Contact forces on a line: energy bounds for AABB and AAABB with masses 1 : 2

Particles on a continuous line, at zero total momentum, have H = Σpᵢ²/2mᵢ − Σgᵢⱼ δ(xᵢ − xⱼ), with ħ = 1, masses m_A = 1 and m_B = 2, and couplings g_AA = 1, g_AB = 2 and g_BB = 3. Like particles are bosons. Bound the bottom E of the spectrum of AABB and AAABB, and test its stability.

Bounds given as decimals are rounded outwards (lower ones down, upper ones up), and decimal values of ε down. Percentages come from the printed numbers.

Pairs. If the kinetic energy is shared out as Σaᵢⱼpᵢⱼ², with pᵢⱼ conjugate to xᵢ − xⱼ, each attractive pair contributes at least −g²/4a. With μ the reduced mass, the naive a = 1/[2μ(N − 1)], for N particles, drops the pairs' overall motion, and Hall and Post's a = (mᵢ + mⱼ)/(2μΣm) does not. Their optimized version also mixes spectators' momenta into each pᵢⱼ (particles are numbered alphabetically). Percentages are gaps to the best upper bound, relative to its size.
For AABB, the attractive pairs AA, AB and BB get a = (1/3, 1/4, 1/6) and E ≥ −3/4 + 4 × (−4) − 27/2 = −121/4 (98%), or a = (1/3, 3/8, 1/3) and E ≥ −3/4 + 4 × (−8/3) − 27/4 = −109/6 (19%). With p₁₂ = (p₁ − p₂)/2, p₁₃ = (p₁ − p₃)/2 − (5/22)p₂ − (21/88)p₄ and p₃₄ = (p₃ − p₄)/2, the shares can be a = (0.2243, 0.3666, 0.3998), rounded down, and E ≥ −17.66 (16%).
For AAABB, the attractive pairs AA, AB and BB get a = (1/4, 3/16, 1/8) and E ≥ 3 × (−1) + 6 × (−16/3) − 18 = −53 (127%), or a = (2/7, 9/28, 2/7) and E ≥ 3 × (−7/8) + 6 × (−28/9) − 63/8 = −175/6 (25%). With p₁₂ = (p₁ − p₂)/2, p₁₄ = (p₁ − p₄)/2 − (5/22)(p₂ + p₃) − (13/55)p₅ and p₄₅ = (p₄ − p₅)/2, the shares can be a = (0.2000, 0.3308, 0.3620), rounded down, and E ≥ −28.11 (20%).

Orderings. Cut space into the orderings of the particles, and split each contact's g into shares y and y′ for the two orderings that meet there. In one ordering, give the particles numbers u that step up by y from left to right. Completing the squares |∂ᵢΨ + 2mᵢuᵢΨ|², with Σmu shifted to 0, absorbs those shares and leaves the energy ε = −2[Σmu² − (Σmu)²/Σm], so E ≥ min ε. One choice is y = g/2. Another is Barta's, 2mᵢuᵢ = −∂ᵢ ln ψ for ψ = exp(−Σκᵢⱼ|xᵢ − xⱼ|) with κ = μg, and then ε is ψ's local energy. Mirror images are counted together.
For AABB, κ = 1/2 (AA), 4/3 (AB) and 3 (BB).
ordering | ε for y = g/2 | 2mu from ψ | its ε
AABB | −185/12 | −19/6, −13/6, −1/3, 17/3 | −185/12
ABAB | −44/3 | −19/6, −3, 1/2, 17/3 | −185/12
ABBA | −67/4 | −19/6, −3, 3, 19/6 | −523/36
BAAB | −51/4 | −17/3, −1/2, 1/2, 17/3 | −587/36
Halving is limited by ABBA, where u = (0, 1, 5/2, 7/2) and E ≥ −2[107/4 − (21/2)²/6] = −67/4 (9.8%). Barta's choice is limited by BAAB, and gives E ≥ −587/36 (6.9%).
For AAABB, κ = 1/2 (AA), 4/3 (AB) and 3 (BB).
ordering | ε for y = g/2 | 2mu from ψ | its ε
AAABB | −160/7 | −11/3, −8/3, −5/3, 1, 7 | −145/6
AABAB | −159/7 | −11/3, −8/3, −5/3, 1, 7 | −427/18
AABBA | −178/7 | −11/3, −8/3, −5/3, 13/3, 11/3 | −403/18
ABAAB | −150/7 | −11/3, −13/3, 0, 1, 7 | −145/6
ABABA | −24 | −11/3, −13/3, 0, 13/3, 11/3 | −137/6
BAAAB | −19 | −7, −1, 0, 1, 7 | −51/2
Halving is limited by AABBA, where u = (0, 1/2, 3/2, 3, 4) and E ≥ −2[155/4 − (27/2)²/7] = −178/7 (8.8%). Barta's choice is limited by BAAAB, and gives E ≥ −51/2 (9.1%).

Best shares. Maximizing min ε, with y + y′ ≥ g at each contact, is a convex problem, whose solution is rounded here. The last column compares its multipliers with the orderings' probabilities in the best one-term trial state, each rounded so that they add up to 1. For AABB:
ordering | y | ε | probability
AABB | 0.5, 0.985, 1.5 | −15.26 | 0.351 / 0.351
ABAB | 0.88, 1.015, 1.11 | −15.27 | 0.303 / 0.300
ABBA | 0.89, 1.5, 0.89 | −15.26 | 0.257 / 0.263
BAAB | 1.12, 0.5, 1.12 | −15.27 | 0.089 / 0.086
So E ≥ −15.27, and with six decimals in y, E ≥ −15.2599 (0.020%, 0.06 s).
For AAABB:
ordering | y | ε | probability
AAABB | 0.5, 0.5, 1.033, 1.5 | −23.38 | 0.184 / 0.180
AABAB | 0.5, 0.928, 0.967, 1.157 | −23.39 | 0.180 / 0.177
AABBA | 0.5, 0.94, 1.5, 0.843 | −23.39 | 0.322 / 0.331
ABAAB | 0.828, 1.072, 0.5, 1.164 | −23.38 | 0.145 / 0.142
ABABA | 0.836, 1.06, 1.06, 0.836 | −23.37 | 0.129 / 0.132
BAAAB | 1.172, 0.5, 0.5, 1.172 | −23.37 | 0.040 / 0.038
So E ≥ −23.39, and with six decimals in y, E ≥ −23.3778 (0.032%, 0.03 s).

Upper bounds. The state exp(−Σ c × gap between neighbours) is continuous if each rate c depends only on the two groups that the gap separates, and an ordering then has weight Π1/c, as does its mirror image.
For AABB, ψ has c = 19/6 (A|ABB), 17/3 (B|AAB), 16/3 (AA|BB) and 37/6 (AB|AB), and the weighted mean of its ε gives E ≤ −15.25. Rates (3.2, 5.6, 5.3, 6.2) give −15.2545, and a sum of six such terms gives −15.2568 (0.7 s).
For AAABB, ψ has c = 11/3 (A|AABB), 7 (B|AAAB), 19/3 (AA|ABB), 8 (AB|AAB) and 8 (BB|AAA), and the weighted mean of its ε gives E ≤ −23.35. Rates (3.7, 6.9, 6.4, 8, 7.9) give −23.3662, and a sum of six such terms gives −23.3703 (1.4 s).

Result. The same method bounds the fragments, whose energies are the break-up thresholds. For AABB, −15.2599 ≤ E ≤ −15.2568. The thresholds obey E(ABB) ≥ −9.0503, E(BB) + E(AA) ≥ −4.7500, E(AAB) ≥ −3.6219 and E(AB) + E(AB) ≥ −2.6667, so AABB is stable by at least 6.2. For AAABB, −23.3778 ≤ E ≤ −23.3703. The thresholds obey E(AABB) ≥ −15.2599, E(ABB) + E(AA) ≥ −9.3003, E(AAAB) ≥ −7.1147 and E(AAA) + E(BB) ≥ −5.5000, and the rest are no lower than the last, so AAABB is stable by at least 8.1.